Adsorbed layer on the rectangular lattice, with a hard core, V₅, V₆, V₇ and V₇′

The infinite rectangular lattice consists of the integer points (x, y), with metric R² = x² + 2y². Each site has an occupation n = 0 or 1, and H = Σ V nᵢnⱼ, counting each pair once, with couplings labelled by symmetry class. No two particles may form a pair of class 1, 2, 3 or 4. The particles model adatoms on the hollow sites of an fcc(110) face, ignoring any lower symmetry of the substrate.

class | R² | example | pairs per site
1 | 1 | (0,0) to (1,0) | 1
2 | 2 | (0,0) to (0,1) | 1
3 | 3 | (0,0) to (1,1) | 2
4 | 4 | (0,0) to (2,0) | 1
5 | 6 | (0,0) to (2,1) | 2
6 | 8 | (0,0) to (0,2) | 1
7 | 9 | (0,0) to (1,2) | 2
7′ | 9 | (0,0) to (3,0) | 1

Bound the least energy per site E₀ at each coverage θ from 0 to close packing, for (V₅, V₆, V₇, V₇′) = (12, 5, 2, 4), (10, 5, 1, 4), (8, 1, −1, 7), (20, 4, 2, 15), (3, 1, 3, 2), (20, 10, −7, 10), (5, 4, 2, 2), (6, 1, 4, −3) and (10, 9, 3, −5).

With spatial averages θ = ⟨n⟩ and P = ⟨nᵢnⱼ⟩, the energy per site is E = 2V₅P₅ + V₆P₆ + 2V₇P₇ + V₇′P₇′. An inequality that holds in every state of a small cluster can be averaged over all the cluster's symmetry images. That makes it a linear constraint on these moments in any configuration, periodic or not. Below, a, b, c, … are the values on a cluster's sites, in order, and brackets give the classes of their pairs. Coexisting domains of two structures attain the chord between their points (θ, E). Kanamori's method proves a chord to be E₀ by writing E minus the chord as a sum of nonnegative terms.

For (12, 5, 2, 4), E = 24P₅ + 5P₆ + 4P₇ + 4P₇′. A search of periodic cells suggests these structures, with moments (θ, P₅, P₆, P₇, P₇′):
I: the empty lattice; (0, 0, 0, 0, 0); E = 0
II: particles only at (0,0), with periods (2,2), (2,−2) (8-site cell); (1/8, 0, 0, 0, 0); E = 0
III: particles only where 2x − y ≡ 0 mod 7 (7-site cell); (1/7, 0, 0, 1/14, 0); E = 2/7
IV: particles only where x + 3y ≡ 0 mod 6 (6-site cell); (1/6, 0, 1/6, 0, 0); E = 5/6
V: particles only where 2x − y ≡ 0 mod 5 (5-site cell); (1/5, 1/10, 0, 1/10, 0); E = 14/5
VI: particles only where x + 2y ≡ 0 mod 4 (4-site cell); (1/4, 1/4, 1/4, 0, 0); E = 29/4

Chord I–II is exact, as E = 24P₅ + 5P₆ + 4P₇ + 4P₇′ ≥ 0.
On the 8-site cluster a (0,−1), b (1,−1), c (−1,0), d (0,0), e (1,0), f (2,0), g (0,1), k (1,1) [ab, ac, ad, ae, bd, be, bf, cd, ce, cg, de, df, dg, dk, ef, eg, ek, fk, gk excluded; af, bc, ck, fg in class 5; ag, bk in 6; ak, bg in 7; cf in 7′], the integer N = a+b+c+d+e+f+g+k has ⟨N⟩ = 8θ and ⟨N²⟩ = 8θ + 8P₅ + 4P₆ + 4P₇ + 2P₇′, so (N−1)(N−2) ≥ 0 gives L₁ = 1 − 8θ + 4P₅ + 2P₆ + 2P₇ + P₇′ ≥ 0.
Chord II–III is exact, as E − (16θ − 2) = 2L₁ + 16P₅ + P₆ + 2P₇′ ≥ 0.
On the 4-site cluster a (−1,0), b (0,0), c (1,0), d (0,2) [ab, ac, bc excluded; bd in 6; ad, cd in 7], N = a+b+c−d has ⟨N⟩ = 2θ and ⟨N²⟩ = 4θ − 2P₆ − 4P₇, so N(N−1) ≥ 0 gives L₂ = θ − P₆ − 2P₇ ≥ 0.
Chord III–IV is exact, as E − (23θ − 3) = 3L₁ + L₂ + 12P₅ + P₇′ ≥ 0.
On a (0,0), b (1,0), c (2,0), d (0,1), e (1,1), f (2,1) [ab, ac, ad, ae, bc, bd, be, bf, ce, cf, de, df, ef excluded; af, cd in 5], N = a+b+c+d+e+f has ⟨N⟩ = 6θ and ⟨N²⟩ = 6θ + 4P₅, so (N−1)(N−2) ≥ 0 gives L₃ = 1 − 6θ + 2P₅ ≥ 0.
Chord IV–V is exact, as E − (59θ − 9) = 3L₁ + L₂ + 6L₃ + P₇′ ≥ 0.
On a (0,0), b (1,0), c (0,1), d (1,1), e (0,2), f (1,2) [ab, ac, ad, bc, bd, cd, ce, cf, de, df, ef excluded; ae, bf in 6; af, be in 7], N = a+b+c+d+e+f has ⟨N⟩ = 6θ and ⟨N²⟩ = 6θ + 4P₆ + 4P₇, so (N−1)(N−2) ≥ 0 gives L₄ = 1 − 6θ + 2P₆ + 2P₇ ≥ 0.
Chord V–VI is exact, as E − (89θ − 15) = L₂ + 12L₃ + 3L₄ + 4P₇′ ≥ 0.
Also 1/4 − θ = (1/2)L₂ + (1/4)L₄ + (1/2)P₇, so VI is close-packed.

So at chemical potential μ the ground state has θ = 1/8 for 0 < μ < 16, θ = 1/7 for 16 < μ < 23, θ = 1/6 for 23 < μ < 59 and θ = 1/5 for 59 < μ < 89. A linear program at fixed θ also bounds E₀, starting from the range that the one-site moment leaves each term alone (Fréchet's inequalities). The table gives its bound at the θ of II, III, IV, V and VI as larger clusters are admitted, and the worst gap there, relative to |E| = 29/4 of VI.

θ | 1/8 | 1/7 | 1/6 | 1/5 | 1/4 | gap
each term alone (Fréchet) | 0 | 0 | 0 | 0 | 0 | 100%
plus L on ≤ 4 sites | 0 | 0 | 0 | 0 | 0 | 100%
plus L on ≤ 6 sites | 0 | 0 | 0 | 14/5 | 29/4 | 11%
plus L on ≤ 8 sites | 0 | 2/7 | 5/6 | 14/5 | 29/4 | 0

For (10, 5, 1, 4), E = 20P₅ + 5P₆ + 2P₇ + 4P₇′. The candidates are:
I: θ = 0, E = 0
II: θ = 1/8, E = 0
III: θ = 1/7, E = 1/7
VII: particles only where 2x − y ≡ 0 mod 6 (6-site cell); (1/6, 0, 0, 1/12, 1/6); E = 5/6
V: θ = 1/5, E = 11/5
VI: θ = 1/4, E = 25/4

Chord I–II is exact, as E = 20P₅ + 5P₆ + 2P₇ + 4P₇′ ≥ 0.
Chord II–III is exact, as E − (8θ − 1) = L₁ + 16P₅ + 3P₆ + 3P₇′ ≥ 0.
Chord III–VII is exact, as E − (29θ − 4) = 4L₁ + 3L₂ + 4P₅ ≥ 0.
Chord VII–V is exact, as E − (41θ − 6) = 4L₁ + 3L₂ + 2L₃ ≥ 0.
Chord V–VI is exact, as E − (81θ − 14) = 3L₂ + 10L₃ + 4L₄ + 4P₇′ ≥ 0.
So θ = 1/8 for 0 < μ < 8, θ = 1/7 for 8 < μ < 29, θ = 1/6 for 29 < μ < 41 and θ = 1/5 for 41 < μ < 81. At θ = 1/4 the linear program's bound, with Fréchet's inequalities always kept, drops from 25/4 to 11/2 without L₂, 7/2 without L₃ and 5 without L₄. No other single L matters there.

For (8, 1, −1, 7), E = 16P₅ + P₆ − 2P₇ + 7P₇′. The candidates are:
I: θ = 0, E = 0
III: θ = 1/7, E = −1/7
IV: θ = 1/6, E = 1/6
V: θ = 1/5, E = 7/5
VI: θ = 1/4, E = 17/4

Chord I–III is exact, as E + θ = L₂ + 16P₅ + 2P₆ + 7P₇′ ≥ 0.
Chord III–IV is exact, as E − (13θ − 2) = 2L₁ + 3L₂ + 8P₅ + 5P₇′ ≥ 0.
Chord IV–V is exact, as E − (37θ − 6) = 2L₁ + 3L₂ + 4L₃ + 5P₇′ ≥ 0.
Chord V–VI is exact, as E − (57θ − 10) = 3L₂ + 8L₃ + 2L₄ + 7P₇′ ≥ 0.
So θ = 1/7 for −1 < μ < 13, θ = 1/6 for 13 < μ < 37 and θ = 1/5 for 37 < μ < 57. At θ = 1/4 the linear program's bound drops from 17/4 to 7/2 without L₂, 9/4 without L₃ and 15/4 without L₄. No other single L matters there.

For (20, 4, 2, 15), E = 40P₅ + 4P₆ + 4P₇ + 15P₇′. The candidates are:
I: θ = 0, E = 0
II: θ = 1/8, E = 0
IV: θ = 1/6, E = 2/3
V: θ = 1/5, E = 22/5
VI: θ = 1/4, E = 11

Chord I–II is exact, as E = 40P₅ + 4P₆ + 4P₇ + 15P₇′ ≥ 0.
Chord II–IV is exact, as E − (16θ − 2) = 2L₁ + 32P₅ + 13P₇′ ≥ 0.
Chord IV–V is exact, as E − (112θ − 18) = 2L₁ + 16L₃ + 13P₇′ ≥ 0.
Chord V–VI is exact, as E − (132θ − 22) = 20L₃ + 2L₄ + 15P₇′ ≥ 0.
So θ = 1/8 for 0 < μ < 16, θ = 1/6 for 16 < μ < 112 and θ = 1/5 for 112 < μ < 132. At θ = 1/4 the linear program's bound drops from 11 to 6 without L₃ and 10 without L₄. No other single L matters there.

For (3, 1, 3, 2), E = 6P₅ + P₆ + 6P₇ + 2P₇′. The candidates are:
I: θ = 0, E = 0
II: θ = 1/8, E = 0
IV: θ = 1/6, E = 1/6
VI: θ = 1/4, E = 7/4

Chord I–II is exact, as E = 6P₅ + P₆ + 6P₇ + 2P₇′ ≥ 0.
Chord II–IV is exact, as E − (4θ − 1/2) = (1/2)L₁ + 4P₅ + 5P₇ + (3/2)P₇′ ≥ 0.
On a (0,0), b (1,0), c (2,0), d (0,1), e (1,1), f (2,1), g (1,2) [ab, ac, ad, ae, bc, bd, be, bf, ce, cf, de, df, dg, ef, eg, fg excluded; af, cd in 5; bg in 6; ag, cg in 7], N = a+b+c+d+e+f+g has ⟨N⟩ = 7θ and ⟨N²⟩ = 7θ + 4P₅ + 2P₆ + 4P₇, so (N−1)(N−2) ≥ 0 gives L₅ = 1 − 7θ + 2P₅ + P₆ + 2P₇ ≥ 0.
Chord IV–VI is exact, as E − (19θ − 3) = 2L₃ + L₅ + 4P₇ + 2P₇′ ≥ 0.
So θ = 1/8 for 0 < μ < 4 and θ = 1/6 for 4 < μ < 19.

For (20, 10, −7, 10), E = 40P₅ + 10P₆ − 14P₇ + 10P₇′. The candidates are:
I: θ = 0, E = 0
III: θ = 1/7, E = −1
V: θ = 1/5, E = 13/5
VI: θ = 1/4, E = 25/2

Chord I–III is exact, as E + 7θ = 7L₂ + 40P₅ + 17P₆ + 10P₇′ ≥ 0.
Chord III–V is exact, as E − (63θ − 10) = 10L₁ + 17L₂ + 7P₆ ≥ 0.
Chord V–VI is exact, as E − (198θ − 37) = 24L₂ + 20L₃ + 17L₄ + 10P₇′ ≥ 0.
So θ = 1/7 for −7 < μ < 63 and θ = 1/5 for 63 < μ < 198. At θ = 1/4 the linear program's bound drops from 25/2 to 13/2 without L₂ and 33/4 without L₄. No other single L matters there.

For (5, 4, 2, 2), E = 10P₅ + 4P₆ + 4P₇ + 2P₇′. The candidates are:
I: θ = 0, E = 0
II: θ = 1/8, E = 0
VII: θ = 1/6, E = 2/3
V: θ = 1/5, E = 7/5
VI: θ = 1/4, E = 7/2

Chord I–II is exact, as E = 10P₅ + 4P₆ + 4P₇ + 2P₇′ ≥ 0.
Chord II–VII is exact, as E − (16θ − 2) = 2L₁ + 2P₅ ≥ 0.
Chord VII–V is exact, as E − (22θ − 3) = 2L₁ + L₃ ≥ 0.
Chord V–VI is exact, as E − (42θ − 7) = 5L₃ + 2L₄ + 2P₇′ ≥ 0.
So θ = 1/8 for 0 < μ < 16, θ = 1/6 for 16 < μ < 22 and θ = 1/5 for 22 < μ < 42. At θ = 1/4 the linear program's bound drops from 7/2 to 3 without L₄. No other single L matters there.

For (6, 1, 4, −3), E = 12P₅ + P₆ + 8P₇ − 3P₇′. The candidates are:
I: θ = 0, E = 0
VIII: particles only at (0,0), with periods (3,0), (0,3) (9-site cell); (1/9, 0, 0, 0, 1/9); E = −1/3
IX: particles only where 2x + 3y ≡ 0 mod 6 (6-site cell); (1/6, 0, 1/6, 0, 1/6); E = −1/3
VI: θ = 1/4, E = 13/4

On (0,0), (3,0), (1,1) [ac excluded; bc in 5; ab in 7′], (a−b+c)(a−b+c−1) ≥ 0 gives L₆ = θ − P₅ − P₇′ ≥ 0.
Chord I–VIII is exact, as E + 3θ = 3L₆ + 15P₅ + P₆ + 8P₇ ≥ 0.
On a (−1,0), b (0,0), c (1,0), d (2,0), e (−1,1), f (0,1), g (1,1), k (2,1), l (0,2), m (1,2), o (2,2), add these lines, whose means follow the arrows:
  d − (b + c + e + f + g + k + l + m + o) → −8θ
  bk + ce + em + fo + kl − df → 4P₅
  bl + cm + do → 3P₆
  2al + bm + cl + co + dm → 6P₇
  ek − 2ad → −P₇′
  eo − de → 0, in a further class 8, with R² = 11
  bo − dl → 0, in a further class 9, with R² = 12
Over 46 allowed states the least sum is −1, so L₇ = 1 − 8θ + 4P₅ + 3P₆ + 6P₇ − P₇′ ≥ 0.
Chord VIII–IX is exact, as E + 1/3 = (8/3)L₆ + (1/3)L₇ + (40/3)P₅ + 6P₇ ≥ 0.
Chord IX–VI is exact, as E − (43θ − 15/2) = (13/2)L₃ + L₅ + 3L₆ + 6P₇ ≥ 0.
So θ = 1/9 for −3 < μ < 0 and θ = 1/6 for 0 < μ < 43. At θ = 1/4 the linear program's bound drops from 13/4 to 5/2 without L₆. No other single L matters there.

For (10, 9, 3, −5), E = 20P₅ + 9P₆ + 6P₇ − 5P₇′. The candidates are:
I: θ = 0, E = 0
VIII: θ = 1/9, E = −5/9
VII: θ = 1/6, E = −1/3
V: θ = 1/5, E = 13/5
VI: θ = 1/4, E = 29/4

Chord I–VIII is exact, as E + 5θ = 5L₆ + 25P₅ + 9P₆ + 6P₇ ≥ 0.
Chord VIII–VII is exact, as E − (4θ − 1) = 4L₆ + L₇ + 20P₅ + 6P₆ ≥ 0.
On a (0,−1), b (−2,0), c (1,0), d (0,1) [ac, cd excluded; ab, bd in 5; ad in 6; bc in 7′], N = a−b+c+d has ⟨N⟩ = 2θ and ⟨N²⟩ = 4θ − 4P₅ + 2P₆ − 2P₇′, so N(N−1) ≥ 0 gives L₈ = θ − 2P₅ + P₆ − P₇′ ≥ 0.
Chord VII–V is exact, as E − (88θ − 15) = 12L₃ + 3L₅ + 5L₈ + P₆ ≥ 0.
Chord V–VI is exact, as E − (93θ − 16) = 13L₃ + L₄ + 2L₅ + 5L₈ ≥ 0.
So θ = 1/9 for −5 < μ < 4, θ = 1/6 for 4 < μ < 88 and θ = 1/5 for 88 < μ < 93.

The searches whose results were kept took 0.2 s, with candidate clusters and inequalities already listed.